Which occupied and virtual blocks of T1 and T2 matter: two empty orbitals and four lone pairs of the molecule C=C(C)N=N with its N4–N5 bond stretched to 2.40 Å

The molecule C₃H₆N₂ (SMILES C=C(C)N=N, with its heavy atoms numbered from the left), with its N4–N5 bond stretched from 1.22 to 2.40 Å. We keep 8 electrons in 6 localized RHF/6-31G orbitals, and freeze the other 30. Filled in the mean field: 1 = p(N4), 2 = s(N5), 3 = sp(N4), 4 = p(N5). Empty: 5 = p′(N4), 6 = p′(N5).

H = Σ h_pq E_pq + ½ Σ (pq|rs)(E_pq E_rs − δ_qr E_ps), where E_pq = a_p†a_q + b_p†b_q, and a and b annihilate up and down electrons. Our bounds are for this finite model, defined by these rounded integrals, with h_pq = h_qp, (pq|rs) = (qp|rs) = (rs|pq) and all others zero. Repulsion integrals under 3 were replaced by their mean field. All energies are in millihartree.
h11 = −3097, h22 = −3606, h33 = −3575, h44 = −3131, h55 = −3009, h66 = −3262, h12 = 41, h13 = 114, h16 = 27, h23 = −31, h24 = 5, h25 = −4, h26 = −145, h34 = 3, h35 = 20, h36 = 35, h45 = 11, h56 = 9
(11|11) = 631, (11|22) = 235, (11|33) = 615, (11|44) = 225, (11|55) = 585, (11|66) = 261, (22|22) = 750, (22|33) = 252, (22|44) = 636, (22|55) = 218, (22|66) = 655, (33|33) = 750, (33|44) = 234, (33|55) = 634, (33|66) = 270, (44|44) = 661, (44|55) = 209, (44|66) = 613, (55|55) = 670, (55|66) = 239, (66|66) = 706
(12|12) = 3, (13|13) = 103, (15|15) = 31, (16|16) = 26, (24|24) = 112, (26|26) = 113, (35|35) = 106, (36|36) = 13, (45|45) = 3, (46|46) = 34, (56|56) = 3
(11|13) = 8, (11|16) = 72, (11|25) = −3, (11|26) = 34, (11|36) = −39, (11|45) = 17, (22|13) = −33, (22|16) = −63, (22|23) = −4, (22|25) = 6, (22|35) = −5, (22|36) = 30, (22|45) = −28, (33|12) = −3, (33|13) = 6, (33|16) = 67, (33|24) = −3, (33|25) = −3, (33|26) = 36, (33|36) = −58, (33|45) = 20, (44|13) = −31, (44|16) = −58, (44|23) = −3, (44|25) = 5, (44|26) = 5, (44|35) = −5, (44|36) = 27, (44|45) = −31, (55|13) = 6, (55|16) = 69, (55|24) = −3, (55|25) = −3, (55|26) = 29, (55|36) = −47, (55|45) = 22, (66|12) = −4, (66|13) = −39, (66|16) = −65, (66|25) = 5, (66|26) = 11, (66|35) = −5, (66|36) = 30, (66|45) = −26
(12|26) = −17, (13|26) = −9, (13|36) = 13, (14|46) = −5, (15|35) = 3, (15|56) = 6, (16|36) = −14, (16|45) = 7, (23|26) = 11, (24|25) = −7, (24|35) = 6, (24|46) = 4, (26|36) = −3, (26|45) = 3, (34|35) = 6, (34|46) = 3, (35|56) = −11, (36|45) = −4

We want the energy E of the lowest singlet to within 0.5, using only some blocks of the three-index conditions. A block takes each factor from one class of the mean field's orbitals: occupied (o), {1,2,3,4}; virtual (v), {5,6}. The variational 2-RDM (two-electron reduced density matrix) lower bound, or bootstrap, is a semidefinite program. Its unknowns are the one- and two-body moments (expectation values), and it minimizes ⟨H⟩ under conditions that the true state meets. The moments that it finds, the minimizer, need not be those of any state. They can be taken real, and averaged over spin rotations. We start with the sum rules ⟨N⟩ = 8, ⟨E_pq N⟩ = 8⟨E_pq⟩ and ⟨S²⟩ = 0, and with ⟨O†O⟩ ≥ 0 for every O that removes two electrons (the P condition), adds two (Q) or moves one (G). At each step we try further conditions, shortlist them, and from that list keep the cheapest that meets the target, or else the cheapest that gains at least nine tenths as much as the best. A new block can be a matrix of its own, or share one with other blocks, which adds the entries between them. If it joins the last matrix that we kept, we count only the rise in cost.

For orbital 1, say, α1 = a1†a1, β1 = b1†b1, α1′ = 1 − α1, n1 = E11, m1 = 2 − n1, q1 = n1 − 1, S1 is its spin, and z1 and s1 project on zero and single occupation. A configuration lists the number of electrons in each orbital. The upper bound comes from a trial state, here the lowest singlet eigenvector, at −15796.68. Its main configurations, with their weights rounded down, are 122111 83.0%, 222110 12.2%, 222200 1.7%, 122201 1.4%, 221111 0.32%, 022112 0.31%. Numbers are computed in floating point unless they are called proved. Proved bounds are rounded outwards. Unproved energies and gains can be off by 1 in their last digit, as we round them so that they add up. Working uses the printed numbers, an expectation value given without working uses the unrounded moments, and a 0 may be a small number rounded.

Step 1. P, Q and G give −15800.71, which leaves a gap of 4.03. We show a few of the moments, rounded, in units of 10⁻⁴. We mostly pick ones that differ a lot from the trial state's, or that a test below depends on.
moment | meaning | trial state | minimizer
s1 | p(N4) singly occupied | 8475 | 8244
S1·S4 | spin correlation of p(N4) and p(N5) | −3701 | −2736
S1·S6 | spin correlation of p(N4) and p′(N5) | −4695 | −5490
S4·S5 | spin correlation of p(N5) and p′(N4) | −5565 | −6490
S5·S6 | spin correlation of p′(N4) and p′(N5) | −3711 | −2742
E54 | an electron from p(N5) to p′(N4) | 1938 | 1967
E61 | an electron from p(N4) to p′(N5) | −3611 | −3923
Against the trial state, the minimizer changes the terms of H that move no electrons by +11.9. Among the others, it saves most on moving an electron from p(N4) to p′(N5) (−11.7).

To find the numbered tests, we scan thousands of simple three-index inequalities at the minimizer, and pick a few that it breaks, favouring short ones with a large estimated gain.

Erdahl's T2 condition is ⟨O†O + OO†⟩ ≥ 0 for any sum O of products of a creator followed by two annihilators. The three-body terms cancel.
(1) This tests the spins and occupations of p(N4), p(N5) and p′(N4) with the T2 operators u = b5†a4a5 and v = b1†a1a4, writing (u,v) for ⟨u†v + vu†⟩.
(u,u) = ⟨α4α5β5′ + α4′α5′β5⟩ = ⟨½ s5 + ⅔ S4·S5⟩ = ½(9568) + ⅔(−6490) ≈ 457
(v,v) = ⟨α1β1′α4 + α1′β1α4′⟩ = ⟨½ s1 + ⅔ S1·S4⟩ = ½(8244) + ⅔(−2736) = 2298
(u,v) = ⟨a1†b5†b1a5⟩ = ⟨−⅔ S1·S5⟩ = −⅔(2050) ≈ −1367
For O = 3u + 2v, (O,O) = 9(457) + 4(2298) + 12(−1367) = −3099, which is impossible. The trial state gives 673.

T1 is like T2, but for products of three annihilators.
A condition's cost is its number of Lagrange multipliers: one for an equation or inequality, and r(r + 1)/2 for each spin block with r rows, which makes 2034 for P, Q and G. Its least eigenvalue is that of its matrix at the current minimizer, in the moments' units, with a row for each distinct product of operators. Its gain is the rise in the bound when we add it and solve again.
condition | cost | least eigenvalue | gain
T1 on ooo | 220 | 307 | 0.00
T1 on oov | 606 | −374 | 0.42
T1 on ovv | 146 | −339 | 0.55
T1 on vvv | 3 | 265 | 0.00
T2 on o†oo | 2380 | −2.9 | 0.03
T2 on o†ov | 2608 | −333 | 0.56
T2 on o†vv | 146 | 19 | 0.00
T2 on v†oo | 606 | 52 | 0.00
T2 on v†ov | 664 | −316 | 0.53
T2 on v†vv | 39 | 85 | 0.00
We keep T1 on ovv, and the gap falls to 3.48.

Step 2.
moment | meaning | trial state | minimizer
s5 | p′(N4) singly occupied | 9633 | 9502
S5·S6 | spin correlation of p′(N4) and p′(N5) | −3711 | −3548
E54 | an electron from p(N5) to p′(N4) | 1938 | 2245
E61 | an electron from p(N4) to p′(N5) | −3611 | −3762
E54q1 | an electron from p(N5) to p′(N4), times excess electrons in p(N4) | 639 | 1013

(2) This tests the amplitude for moving an electron from p(N5) to p′(N4) with the T2 operators u = E14a4, v = E15a4 and w = E15a5.
(u,u) = ⟨½ − ½ s4 − ½ q1q4⟩ = 93
(v,v) = ⟨½ − ½ q1q4 − ½ q1q5 + ½ q4q5 − 2 S1·S5⟩ = 768
(w,w) = ⟨½ − ½ s5 − ½ q1q5⟩ = 397
(u,v) = ⟨½ E54 − ½ E54m4 + ½ E14E51⟩ = 326
(u,w) = ⟨½ E54²⟩ = −48
(v,w) = ⟨−½ E54 + ½ E54n5 − ½ E54q1 − ½ E14E51⟩ = −862
For O = u − v − w, (O,O) = 93 + 768 + 397 − 2(326) − 2(−48) + 2(−862) = −1022, which is impossible. The trial state gives 202.

(3) This tests the amplitude for moving an electron from p(N5) to p′(N4) with the T1 operators u = a1a4b4, v = a1a4b5 and w = b1a4a5.
(u,u) = ⟨α1α4β4 + α1′α4′β4′⟩ = ⟨½ − ½ s4 + ½ q1q4⟩ = 363
(v,v) = ⟨α1α4β5 + α1′α4′β5′⟩ = ⟨¼ + ¼ q1q4 + ¼ q1q5 + ¼ q4q5 + ⅓ S1·S4 − ⅓ S1·S5 − ⅓ S4·S5⟩ = 2401
(w,w) = ⟨β1α4α5 + β1′α4′α5′⟩ = ⟨¼ + ¼ q1q4 + ¼ q1q5 + ¼ q4q5 − ⅓ S1·S4 − ⅓ S1·S5 + ⅓ S4·S5⟩ = 1029
(u,v) = ⟨−b5†b4 + b5†b4α1 + b5†b4α4⟩ = ⟨⅓ E54 − ½ E54m4 + ⅓ E54q1 + ⅙ E14E51⟩ = 919
(u,w) = ⟨−a5†b1†b4a1⟩ = ⟨−⅙ E54 − ⅙ E54q1 − ⅓ E14E51⟩ = 86
(v,w) = ⟨−a1†b5†b1a5⟩ = ⟨⅔ S1·S5⟩ = 1344
For O = 3u − 2v + 2w, (O,O) = 9(363) + 4(2401) + 4(1029) − 12(919) + 12(86) − 8(1344) = −3761, which is impossible. The trial state gives 530.

From here on we list a block on its own only if its least eigenvalue is negative, and among the six lowest for single blocks. We try only a few shared matrices: up to five that add a block to the last matrix that we kept and, from step 3, up to two that pair new blocks of the other type, T1 or T2. Where there are more to choose from, we compare their least eigenvalues, and favour low ones. We solve with 12 conditions, and list 7.
condition | cost | least eigenvalue | gain
T1 on oov | 606 | −22 | 0.01
T2 on o†oo | 2380 | −3.9 | 0.05
T2 on o†ov | 2608 | −21 | 0.10
T2 on v†ov | 664 | −7.3 | 0.02
T1 on ovv and ooo in one matrix | 556 | −48 | 0.09
T1 on ovv and oov in one matrix | 1166 | −179 | 0.45
T1 on ovv and vvv in one matrix | 35 | −267 | 0.45
The last addition has cut the gain of T1 on oov from 0.42 to 0.01. We keep T1 on ovv and vvv in one matrix, and the gap falls to 3.03.

Step 3.
moment | meaning | trial state | minimizer
q5 | excess electrons in p′(N4) | −333 | −421
s5 | p′(N4) singly occupied | 9633 | 9539
E61 | an electron from p(N4) to p′(N5) | −3611 | −3782
E54m4 | an electron from p(N5) to p′(N4), times holes in p(N5) | −158 | 35
E51E65 | electrons from p(N4) to p′(N4) and from p′(N4) to p′(N5) | −314 | −139

(4) This tests the amplitude for moving an electron from p(N4) to p′(N5) with the T2 operators u = b6†a4a5, v = b1†a4a5 and w = b4†a1a5.
(u,u) = ⟨α4α5β6′ + α4′α5′β6⟩ = ⟨¼ + ¼ q4q5 − ¼ q4q6 − ¼ q5q6 + ⅓ S4·S5 + ⅓ S4·S6 + ⅓ S5·S6⟩ = −5, which is already impossible
(v,v) = ⟨β1′α4α5 + β1α4′α5′⟩ = ⟨¼ − ¼ q1q4 − ¼ q1q5 + ¼ q4q5 + ⅓ S1·S4 + ⅓ S1·S5 + ⅓ S4·S5⟩ = 27
(w,w) = ⟨α1β4′α5 + α1′β4α5′⟩ = ⟨¼ − ¼ q1q4 + ¼ q1q5 − ¼ q4q5 + ⅓ S1·S4 + ⅓ S1·S5 + ⅓ S4·S5⟩ = 106
(u,v) = ⟨b6†b1 − b6†b1α4 − b6†b1α5⟩ = ⟨−⅙ E61 − ⅓ E61q4 − ⅓ E61q5 − ⅙ E41E64 − ⅙ E51E65⟩ = −37
(u,w) = ⟨−a1†b6†b4a4⟩ = ⟨−½ E14E64⟩ = 24
(v,w) = ⟨−a4†b4†b1a1⟩ = ⟨−½ E41²⟩ = −1
For O = 4u + 2v − w, (O,O) = 16(−5) + 4(27) + 106 + 16(−37) − 8(24) − 4(−1) = −646, which is impossible. The trial state gives 180.

(5) This tests the amplitude for moving an electron from p(N5) to p′(N4) with the T1 operators u = a4b4a5 and v = a4a5b5.
(u,u) = ⟨α4β4α5 + α4′β4′α5′⟩ = ⟨½ − ½ s4 + ½ q4q5⟩ = 5000 − ½(9597) + ½(−392) = 5.5
(v,v) = ⟨α4α5β5 + α4′α5′β5′⟩ = ⟨½ − ½ s5 + ½ q4q5⟩ = 5000 − ½(9539) + ½(−392) = 34.5
(u,v) = ⟨b5†b4 − b5†b4α4 − b5†b4α5⟩ = ⟨−½ E54n5 + ½ E54m4⟩ = −½(−65) + ½(35) = 50
For O = 3u − 2v, (O,O) = 9(5.5) + 4(34.5) − 12(50) = −412.5, which is impossible. The trial state gives 142.

We solve with 12 conditions, and list 8.
condition | cost | least eigenvalue | gain
T1 on oov | 606 | −13 | 0.03
T2 on o†oo | 2380 | −3.4 | 0.05
T2 on o†ov | 2608 | −16 | 0.14
T2 on v†ov | 664 | −8.3 | 0.04
T1 on ovv, vvv and ooo in one matrix | 596 | −91 | 0.38
T1 on ovv, vvv and oov in one matrix | 1230 | −146 | 0.93
T2 on o†ov and o†vv in one matrix | 3906 | −102 | 0.40
T2 on o†ov and v†ov in one matrix | 5832 | −69 | 0.46
We keep T1 on ovv, vvv and oov in one matrix, and the gap falls to 2.10.

Step 4. The unit is now 10⁻⁵.
moment | meaning | trial state | minimizer
z3 | sp(N4) empty | 38 | 164
S1·S4 | spin correlation of p(N4) and p(N5) | −37005 | −34442
S5·S6 | spin correlation of p′(N4) and p′(N5) | −37107 | −34489
E61 | an electron from p(N4) to p′(N5) | −36108 | −38144
E63E32 | electrons from sp(N4) to p′(N5) and from s(N5) to sp(N4) | −43 | 79
Against the trial state, the minimizer changes the terms of H that move no electrons by +5.47. Among the others, it saves most on moving an electron from p(N4) to p′(N5) (−2.05), then two electrons from p(N4) and p(N5) to p′(N4) and p′(N5) (−1.76), then a pair from s(N5) to p′(N5) (−1.27).

(6) This tests the amplitude for moving an electron from sp(N4) to p(N4) with the T2 operators u = b3†a2a3, v = b3†a3a6 and w = b1†a2a3.
(u,u) = ⟨α2α3β3′ + α2′α3′β3⟩ = ⟨½ m3 − z3 + ⅔ S2·S3⟩ = 209
(v,v) = ⟨α3β3′α6 + α3′β3α6′⟩ = ⟨½ m3 − z3 + ⅔ S3·S6⟩ = 57
(w,w) = ⟨β1′α2α3 + β1α2′α3′⟩ = ⟨½ − ½ q1 − ¼ m2 − ¼ m3 + ¼ q1m2 + ¼ q1m3 + ¼ m2m3 + ⅓ S1·S2 + ⅓ S1·S3 + ⅓ S2·S3⟩ = 42246
(u,v) = ⟨a6†a2α3′ − a6†a2β3′⟩ = ⟨−⅙ E62m3 + ⅓ E63E32⟩ = 3
(u,w) = ⟨−b1†b3 + b1†b3α2′ + b1†b3α3′⟩ = ⟨−½ E13 + ½ E13m3 + ⅓ E13m2 − ⅙ E12E23⟩ = −2847
(v,w) = ⟨a6†b1†b3a2⟩ = ⟨⅙ E12E63 + ⅓ E62E13⟩ = 617
For O = 13u − 9v + w, (O,O) = 169(209) + 81(57) + 42246 − 234(3) + 26(−2847) − 18(617) = −3646, which is impossible. The trial state gives 9739.

We solve with 10 conditions, and list 5.
condition | cost | least eigenvalue | gain
T2 on o†oo | 2380 | −40 | 0.05
T2 on o†ov | 2608 | −46 | 0.05
T1 on ovv, vvv, oov and ooo in one matrix | 1284 | −190 | 0.24
T2 on o†oo and o†ov in one matrix | 9852 | −120 | 0.44
T2 on o†oo and v†oo in one matrix | 5322 | −93 | 0.20
We keep T2 on o†oo and o†ov in one matrix, and the gap falls to 1.66.

Step 5. The unit is now 10⁻⁴.
moment | meaning | trial state | minimizer
s5 | p′(N4) singly occupied | 9633 | 9498
S1·S4 | spin correlation of p(N4) and p(N5) | −3701 | −3465
S5·S6 | spin correlation of p′(N4) and p′(N5) | −3711 | −3470
E61 | an electron from p(N4) to p′(N5) | −3611 | −3778
E61E54 | electrons from p(N4) to p′(N5) and from p(N5) to p′(N4) | −2404 | −3457

We solve with 9 conditions, and list 4.
condition | cost | least eigenvalue | gain
T2 on o†oo, o†ov and o†vv in one matrix | 2418 | −9.3 | 0.09
T2 on o†oo, o†ov and v†oo in one matrix | 5374 | −30 | 0.30
T2 on o†oo, o†ov and v†ov in one matrix | 5656 | −14 | 0.43
T2 on o†oo, o†ov and v†vv in one matrix | 1175 | −4.8 | 0.04
We keep T2 on o†oo, o†ov and v†ov in one matrix, and the gap falls to 1.23.

Step 6.
moment | meaning | trial state | minimizer
q5 | excess electrons in p′(N4) | −333 | −442
S1·S4 | spin correlation of p(N4) and p(N5) | −3701 | −3507
S5·S6 | spin correlation of p′(N4) and p′(N5) | −3711 | −3513
E61 | an electron from p(N4) to p′(N5) | −3611 | −3737
E61E54 | electrons from p(N4) to p′(N5) and from p(N5) to p′(N4) | −2404 | −3349

We solve with 7 conditions, and list 3.
condition | cost | least eigenvalue | gain
T2 on o†oo, o†ov, v†ov and o†vv in one matrix | 2994 | −24 | 0.27
T2 on o†oo, o†ov, v†ov and v†oo in one matrix | 6590 | −19 | 0.42
T2 on o†oo, o†ov, v†ov and v†vv in one matrix | 1463 | −3.2 | 0.06
We keep T2 on o†oo, o†ov, v†ov and v†oo in one matrix, and the gap falls to 0.81.

Step 7.
moment | meaning | trial state | minimizer
q5 | excess electrons in p′(N4) | −333 | −410
S1·S4 | spin correlation of p(N4) and p(N5) | −3701 | −3593
S5·S6 | spin correlation of p′(N4) and p′(N5) | −3711 | −3603
E54 | an electron from p(N5) to p′(N4) | 1938 | 2150
E61 | an electron from p(N4) to p′(N5) | −3611 | −3704
Against the trial state, the minimizer changes the terms of H that move no electrons by +2.48. Among the others, it saves most on moving an electron from p(N4) to p′(N5) (−1.31), then an electron from p(N5) to p′(N4) (−0.86), then two electrons from p(N4) and p(N5) to p′(N4) and p′(N5) (−0.83).

We solve with 5 conditions, and list 2.
condition | cost | least eigenvalue | gain
T2 on o†oo, o†ov, v†ov, v†oo and o†vv in one matrix | 3554 | −11 | 0.20
T2 on o†oo, o†ov, v†ov, v†oo and v†vv in one matrix | 1743 | −11 | 0.13
We keep T2 on o†oo, o†ov, v†ov, v†oo and o†vv in one matrix, and the gap falls to 0.61.

We stop here, at our limit of seven steps.

T2′ extends T2 by letting each of its two squares add its own single annihilators, on any of the same orbitals, to O.
These seven additions cost 27063, and fall short of the target. Leaving out each matrix in turn would lose 0.01 and 1.49. For comparison, P, Q and G would leave 1.86 with all of T1 at a cost of 2695, or 0.52 with all of T2′ at a cost of 30201.

For the conditions that we kept, the Lagrange multipliers write H as a constant plus terms with nonnegative expectation values (a sum-of-squares certificate, too long to print). Rounding them and the trial state, checking in exact arithmetic and rounding the result outwards proves −15797.30 ≤ E ≤ −15796.68.
Evaluating the certificate in the trial state shows where the remaining gap is, rounded so as to add up: 0.06 in P, 0.05 in Q, 0.01 in G, 0.05 in T1 on ovv, vvv and oov in one matrix and 0.44 in T2 on o†oo, o†ov, v†ov, v†oo and o†vv in one matrix.